The lowest σ level of OB¹²⁺ at R = 0.1, by local energies

In atomic units and in the 3D continuum, one electron has h = −∇²/2 − 8/r₁ − 5/r₂, with the two centres fixed 0.1 apart. Bound its lowest energy E.

Final and intermediate bounds are rounded outwards (lower ones down, upper ones up), with their coefficients and those of P rounded in the safe direction. Gaps come from the printed bounds.

1. The united atom. Giving the centres 8/13 and 5/13 of the kinetic energy makes h an average of two atoms of charge 13: E ≥ −13²/2 = −84.5.

2. Separation. Put ξ = (r₁ + r₂)/0.1, η = (r₂ − r₁)/0.1, x = (1 − η)/2 and ψ = (ξ + c)^σ·e^(βη − pξ)P(x), with σ = 1.3/(2p) − 1. Then hψ/ψ + 2p²/0.1² = (GP/P − f)/(2r₁r₂), where y = 1/(ξ + c),
f = σ[2pc + σ + 1 − 2(p(c² − 1) + cσ)y + (σ − 1)(c² − 1)y²] and GP = x(1 − x)(4(p² − β²)P + 4βP′ − P″) + (1 − 2x)((2β − 0.3)P − P′).
By Barta's inequality, P > 0 and GP ≥ P·max f prove that h is at least −2p²/R², with R the distance between the centres. P comes from the power series, and a polynomial is nonnegative on [0, 1] if its coefficients' running sums are.
At p = 0.6, σ = 1.3/1.2 − 1 ≈ 0.083333, and c = 0.95 gives f ≤ 0.1853 − 0.0034y + 0.0075y² ≤ 0.1856 for 0 < y ≤ 1/1.95.
With β = 0.2, P = 1 − 0.09x + 0.21x² has GP − 0.1856P = 0.0044 − 0.004296x + 0.272824x² + 0.006x³ − 0.2688x⁴, with running sums 0.0044, 0.000104, 0.272928, 0.278928, 0.010128.
So E ≥ −2·0.6²/0.1² = −72.
At p = 0.596, σ = 1.3/1.192 − 1 ≈ 0.090604, and c = 0.95 gives f ≤ 0.2015 − 0.0050y + 0.0081y² ≤ 0.2015 for 0 < y ≤ 1/1.95.
With β = 0.2, P = 1 − 0.102x + 0.196x² + 0.02x³ has GP − 0.2015P = 0.0005 + 0.001617x + 0.002233872x² + 0.308907472x³ − 0.273912064x⁴ − 0.02521728x⁵, with running sums 0.0005, 0.002117, 0.004350872, 0.313258344, 0.03934628, 0.014129.
So E ≥ −2·0.596²/0.1² ≥ −71.044.
At p = 0.5927, σ = 1.3/1.1854 − 1 ≈ 0.096676, and c = 0.943 gives f ≤ 0.21410 − 0.00493y + 0.00968y² ≤ 0.21413 for 0 < y ≤ 1/1.943.
With β = 0.2, P = 1 − 0.11413x + 0.18465x² + 0.01212x³ + 0.0133x⁴ has GP − 0.21413P = 0.0000348169x + 0.0000311227492x² + 0.0000075811448x³ + 0.0607003457052x⁴ − 0.0437506956712x⁵ − 0.016560803028x⁶, with running sums 0, 0.0000348169, 0.0000659396492, 0.000073520794, 0.0607738664992, 0.017023170828, 0.0004623678.
So E ≥ −2·0.5927²/0.1² ≥ −70.259.
At p = 0.5923, σ = 1.3/1.1846 − 1 ≈ 0.097417, and c = 0.943 gives f ≤ 0.21573 − 0.00511y + 0.00974y² ≤ 0.21573 for 0 < y ≤ 1/1.943.
With β = 0.2, P = 1 − 0.11573x + 0.18315x² + 0.01103x³ + 0.01247x⁴ + 0.0018x⁵ + 0.00057x⁶ has GP − 0.21573P = 0.0000265929x + 0.0000424247732x² − 0.0000438243192x³ + 0.0001899821208x⁴ − 0.0001359948896x⁵ + 0.0057842666028x⁶ − 0.0043792309068x⁷ − 0.0007086679812x⁸, with running sums 0, 0.0000265929, 0.0000690176732, 0.000025193354, 0.0002151754748, 0.0000791805852, 0.005863447188, 0.0014842162812, 0.0007755483.
So E ≥ −2·0.5923²/0.1² ≥ −70.164.

3. A trial state. Take e^(−0.57ξ)Y with Y = 1 + 0.16η + 0.07η². The volume element is (ξ² − η²)dξ dη. So for charges Z₁ and Z₂ and a decay rate w in ξ, ⟨h⟩ = 2⟨w²(ξ² − 1) + (1 − η²)Y′²/Y² − R(Z₁ + Z₂)ξ − R(Z₁ − Z₂)η⟩/(R²⟨ξ² − η²⟩), with separate averages over ξ and η. The weight e^(−1.14ξ) on ξ > 1 gives ⟨ξ⟩ = 107/57 and ⟨ξ²⟩ = 13949/3249. Also
Y² = 1 + 0.32η + 0.1656η² + 0.0224η³ + 0.0049η⁴ and (1 − η²)Y′² = 0.0256 + 0.0448η − 0.006η² − 0.0448η³ − 0.0196η⁴.
The weight Y² has mean 1.05618 on |η| < 1, and gives ⟨η⟩ ≈ 0.105235, ⟨η²⟩ ≈ 0.347624 and ⟨(1 − η²)Y′²/Y²⟩ = 328/17603. So
⟨h⟩ ≈ 2(0.57²·3.29332 + 0.0186332 − 1.3·1.87719 − 0.3·0.105235)/(0.1²(4.29332 − 0.347624)), and ⟨h⟩ ≤ −70.116.

Result: −70.164 ≤ E ≤ −70.116. Relative to the trial state's total binding, 70.116, the gaps are 20.5% (united atom), 2.7% (P of degree 2), 1.3% (P of degree 3), 0.20% (P of degree 4) and 0.068% (P of degree 6). Numerical separation gives −70.131 (uncertified), 0.033 above the lower bound and 0.015 below the upper. At p = 0.5923, the best functions of ξ and η would have max f ≈ 0.215267 and min GP/P ≈ 0.215913 (uncertified), where the proof has 0.21573 for both.
With the centres' own energy 40/0.1, the total lies between 329.836 and 329.884, at least 361.836 above the separated limit −32.